The ground-state spin of Fe₁₀ as a pentagonal prism

Sites 1, 2, 5, 6, 7, 10 are Fe²⁺ (s = 2); sites 3, 4, 8, 9 are Fe³⁺ (s = 5/2). H = Σ J Sᵢ·Sⱼ over 15 bonds (model values, cm⁻¹):
J = 20 on 2–3, 3–4, 4–5, 7–8, 8–9, 9–10
J = 10 on 3–8, 4–9
J = 6 on 1–6
J = −2 on 1–2, 1–5, 2–7, 5–10, 6–7, 6–10
Without diagonalizing, which total spin from 0 to 22 has the least energy E(S)? M is the total Sᶻ.

Bounds are rounded outwards (lower ones down, upper ones up). Differences and the percentage come from the printed bounds.

Lieb–Mattis fails on the loop 1–2–7–6–1, with its 1 antiferromagnetic bond. A best collinear state turns 3, 5, 6, 7, 9 down and frustrates 1–5, 2–7, 5–10, 6–10, for an energy −847 + 2×32 = −783 and |M| = 0.

S(A) sums the spins on the sites A, and a ⊗ b → c gives the sizes of two spins and of their sum. In a coupled state Sᵢ acts as gᵢS(A) (projection theorem), with g = 1 at first. Joining A to B adds the energy K times the product S(A)·S(B), where K = Σ J gᵢgⱼ over the bonds between them:
  Align S(2,4,8) to 7: g = 2/7 for s = 2 and 5/14 for s = 5/2.
  Align S(5,7,9) to 13/2: g = 4/13 for s = 2 and 5/13 for s = 5/2.
  S₁ with S₆, 2 ⊗ 2 → 0: product (0 − 6 − 6)/2 = −6, K = 6, energy −36.
  S(2,4,8) with S₃, 7 ⊗ 5/2 → 9/2: product (24.75 − 56 − 8.75)/2 = −20, K = 20×(2/7) + 20×(5/14) + 10×(5/14) = 115/7, energy −2300/7; g scales by (56 − 20)/24.75 = 16/11 and −5/11.
  S(2,3,4,8) with S₁₀, 9/2 ⊗ 2 → 13/2: product (48.75 − 24.75 − 6)/2 = 9, K = 0, energy 0; g scales by (24.75 + 9)/48.75 = 9/13 and 4/13.
  S(2,3,4,8,10) with S(5,7,9), 13/2 ⊗ 13/2 → 0: product (0 − 48.75 − 48.75)/2 = −48.75, K = −2×(288/1001)×(4/13) + 2×20×(4/13)×(360/1001) + 10×(360/1001)×(5/13) + 20×(360/1001)×(5/13) − 2×(4/13)×(4/13) + 20×(4/13)×(5/13) = 12512/1183, energy −46920/91.
So min E ≤ −36 − 2300/7 − 46920/91 = −80096/91, with S = 0. A matrix-product state certifies E(0) ≤ −917.99. Any sector with a lower bound above that is out.

Split H − 50M into solvable pieces, whose minima add up to a lower bound. M′ is a piece's own M:
  −2 S₁·S₂ is least at 2 ⊗ 2 → 4: 2×(−4) = −8; likewise S₁·S₅, S₆·S₇ and S₆·S₁₀
  6 S₁·S₆ − 24M′ is least at 2 ⊗ 2 → 3: 6×0 − 24×3 = −72
  20 S₂·S₃ − 50M′ is least at 2 ⊗ 5/2 → 3/2: 20×(−5.5) − 50×(3/2) = −185; likewise S₄·S₅, S₇·S₈ and S₉·S₁₀
  −2 S₂·S₇ is least at 2 ⊗ 2 → 4: 2×(−4) = −8; likewise S₅·S₁₀
  10 S₃·S₄ is least at 5/2 ⊗ 5/2 → 0: 10×(−8.75) = −87.5; likewise S₈·S₉
  10 S(3,9)·S(4,8) is least at 5 ⊗ 5 → 0: 10×(−30) = −300
Bonds in several pieces get their full J: 2×10 = 20 on 3–4 (and bonds equivalent by symmetry). The pieces' fields total 24 on 1, 6; 50 on 2, 3, 4, 5, 7, 8, 9, 10. The field missing on single spins costs at most 2×26×2 = 104. The sum is −4×8 − 72 − 4×185 − 2×8 − 2×87.5 − 300 − 104 = −1439, so at M = S, E(S) ≥ −1439 + 50S. That reaches −917.99 at S ≈ 10.42, and excludes S ≥ 11.

A moment bound minimizes ⟨H⟩ requiring only ⟨O†O⟩ ≥ 0 for spin polynomials O of a given degree (at degree 3, scalars and vectors on connected sites), and that S² acts as S(S+1) in the moments used. Optimality adds two facts about a sector's lowest state: ⟨[H, Sᵢ·Sⱼ×Sₖ]⟩ = 0, and ⟨[O, [H, O]]⟩ ≥ 0 for O = Σ c Sᵢ·Sⱼ. Certified bounds on E(S) (costs are for S = 0), with a dash where one wasn't run:
S | multiplets | degree 1 (15 moments, <0.1 s) ≥ | degree 2 (300, 0.2 s) ≥ | + optimality (300, 0.4 s) ≥ | + degree 3 (1659, 4 s) ≥ | trial ≤
0 | 31,950 | −1119.46 | −920.80 | −920.05 | −918.18 | −917.99
1 | 92,300 | −1117.17 | −917.76 | −917.04 | −914.52 | −912.43
2 | 142,626 | −1112.56 | −912.03 | – | – | –
3 | 178,179 | −1105.61 | −903.52 | – | – | –
4 | 196,635 | −1096.26 | −892.41 | – | – | –
5 | 198,270 | −1084.43 | −878.61 | – | – | –
6 | 185,610 | −1070.06 | −862.01 | – | – | –
7 | 162,681 | −1053.04 | −842.46 | – | – | –
8 | 134,085 | −1033.27 | −819.81 | – | – | –
9 | 104,139 | −1010.66 | −791.01 | – | – | –
10 | 76,245 | −984.29 | −752.59 | – | – | –
The spins not listed are already excluded.

Degree 1 removes none; degree 2 removes S = 1 to 10. E(0) is enclosed to 0.19 cm⁻¹ (0.021% of 917.99). So the ground state has S = 0, as the collinear state suggests. The lowest level of another spin lies between −914.52 + 917.99 = 3.47 and −912.43 + 918.18 = 5.75 cm⁻¹ higher.

Uncertified, symmetrized ⟨Sᵢ·Sⱼ⟩ at S = 0 in the last relaxation (trial state in brackets), for one bond of each symmetry class: 0.31 (0.30) on 1–2, −5.97 (−5.97) on 1–6, −6.27 (−6.26) on 2–3, −3.69 (−3.69) on 2–7, −6.88 (−6.88) on 3–4, −5.91 (−5.91) on 3–8.